Be³⁺ in a spherical cavity with a Robin wall: local-energy bounds

In atomic units, H = −½∇² − 4/r acts in the 3D continuum region r < 1, with ∂ψ/∂r = −½ψ at r = 1. Bound E, the lowest level with ℓ = 0, from both sides. Levels are counted within that sector.

Bounds are rounded outwards (lower ones down, upper ones up). Gaps come from the printed numbers.

Put r = x and write the radial function as f(x). On 0 < x < 1,
  Hf = [−x f″ − 2f′ − 8f]/(2x).
The boundary condition is f′(1) = −½f(1). If f > 0 inside, E lies between the extremes of the local energy e = Hf/f (Barta). For e to stay finite, f needs f′(0) = −4f(0) (the cusp).

For f = a₀ + a₁x + a₂x² that means 4a₀ + a₁ = 0 and a₀ + 3a₁ + 5a₂ = 0, so f = 5 − 20x + 11x². It has a zero between 0 and 1/2, since f(1/2) = −9/4, and gives no bound.

Degree 6 allows:
  f = 43 − 172x + 338x² − 402x³ + 297x⁴ − 125x⁵ + 23x⁶,
  f′ = −172 + 676x − 1206x² + 1188x³ − 625x⁴ + 138x⁵,
  f″ = 676 − 2412x + 3564x² − 2500x³ + 690x⁴,
  2x·Hf = −652x + 2120x² − 2724x³ + 1374x⁴ + 34x⁵ − 184x⁶,
  e = (−326 + 1060x − 1362x² + 687x³ + 17x⁴ − 92x⁵)/(43 − 172x + 338x² − 402x³ + 297x⁴ − 125x⁵ + 23x⁶).
Expand both polynomials in x^j(1 − x)^(6 − j):
j | numerator | denominator | ratio
0 | −326 | 43 | −7.58
1 | −896 | 86 | −10.42
2 | −952 | 123 | −7.74
3 | −681 | 90 | −7.57
4 | −384 | 44 | −8.73
5 | −101 | 13 | −7.77
6 | −16 | 2 | −8.00
The denominators are positive, so f has no other zero and e is a weighted mean of the ratios. Rows 1 and 3, rounded outwards, prove −10.42 ≤ E ≤ −7.56. Subdivision sharpens that to −8.58 ≤ E ≤ −7.58, with e least near x = 0.32.

Degree 7 does better:
  f = 46 − 184x + 369x² − 474x³ + 416x⁴ − 242x⁵ + 84x⁶ − 13x⁷,
  f′ = −184 + 738x − 1422x² + 1664x³ − 1210x⁴ + 504x⁵ − 91x⁶,
  f″ = 738 − 2844x + 4992x² − 4840x³ + 2520x⁴ − 546x⁵,
  2x·Hf = −742x + 2736x² − 4528x³ + 3932x⁴ − 1592x⁵ + 56x⁶ + 104x⁷,
  e = (−371 + 1368x − 2264x² + 1966x³ − 796x⁴ + 28x⁵ + 52x⁶)/(46 − 184x + 369x² − 474x³ + 416x⁴ − 242x⁵ + 84x⁶ − 13x⁷).
Expand both polynomials in x^j(1 − x)^(7 − j):
j | numerator | denominator | ratio
0 | −371 | 46 | −8.065
1 | −1229 | 138 | −8.906
2 | −1847 | 231 | −7.996
3 | −1819 | 221 | −8.231
4 | −1197 | 140 | −8.550
5 | −475 | 58 | −8.190
6 | −125 | 15 | −8.333
7 | −17 | 2 | −8.500
Rows 1 and 2, rounded outwards, prove −8.906 ≤ E ≤ −7.995. Subdivision sharpens that to −8.500 ≤ E ≤ −8.065, with e least at x = 1.

The next level in the sector is Δ ≈ 7.13 higher. Polynomials fitted to flatten e about a numerical solution's energy, checked exactly, give:
degree | lower | upper | gap/Δ | seconds
4 | −10.9 | −4.5 | 0.90 | 0.01
6 | −8.49 | −8.16 | 0.046 | 0.01
8 | −8.3449 | −8.3371 | 0.0011 | 0.02
10 | −8.34106 | −8.34095 | 1.5e-5 | 0.02
13 | −8.341007269 | −8.341007190 | 1.1e-8 | 0.03

At E ≈ −8.341 the eigenfunction's series begins 1 − 4x + 8.11x² − 11.0x³ + 11.2x⁴ − 9.07x⁵, and f/46 begins 1 − 4x + 8.02x² − 10.3x³ + 9.04x⁴ − 5.26x⁵. The printed f of degree 7 has ⟨r⟩ ≈ 0.4130, against 0.4137 for the eigenfunction (both uncertified). Its bounds are 0.061 Δ apart, while its mean energy is only 6.0e-6 Δ above E (from unrounded values).

Local-energy bounds on the lowest level at four values of ℓ:
ℓ | lower | upper
0 | −8.3411 | −8.3410
1 | −2.5789 | −2.5788
2 | 1.4919 | 1.4920
3 | 6.4565 | 6.4566
So E lies below every level of ℓ = 1, 2 and 3.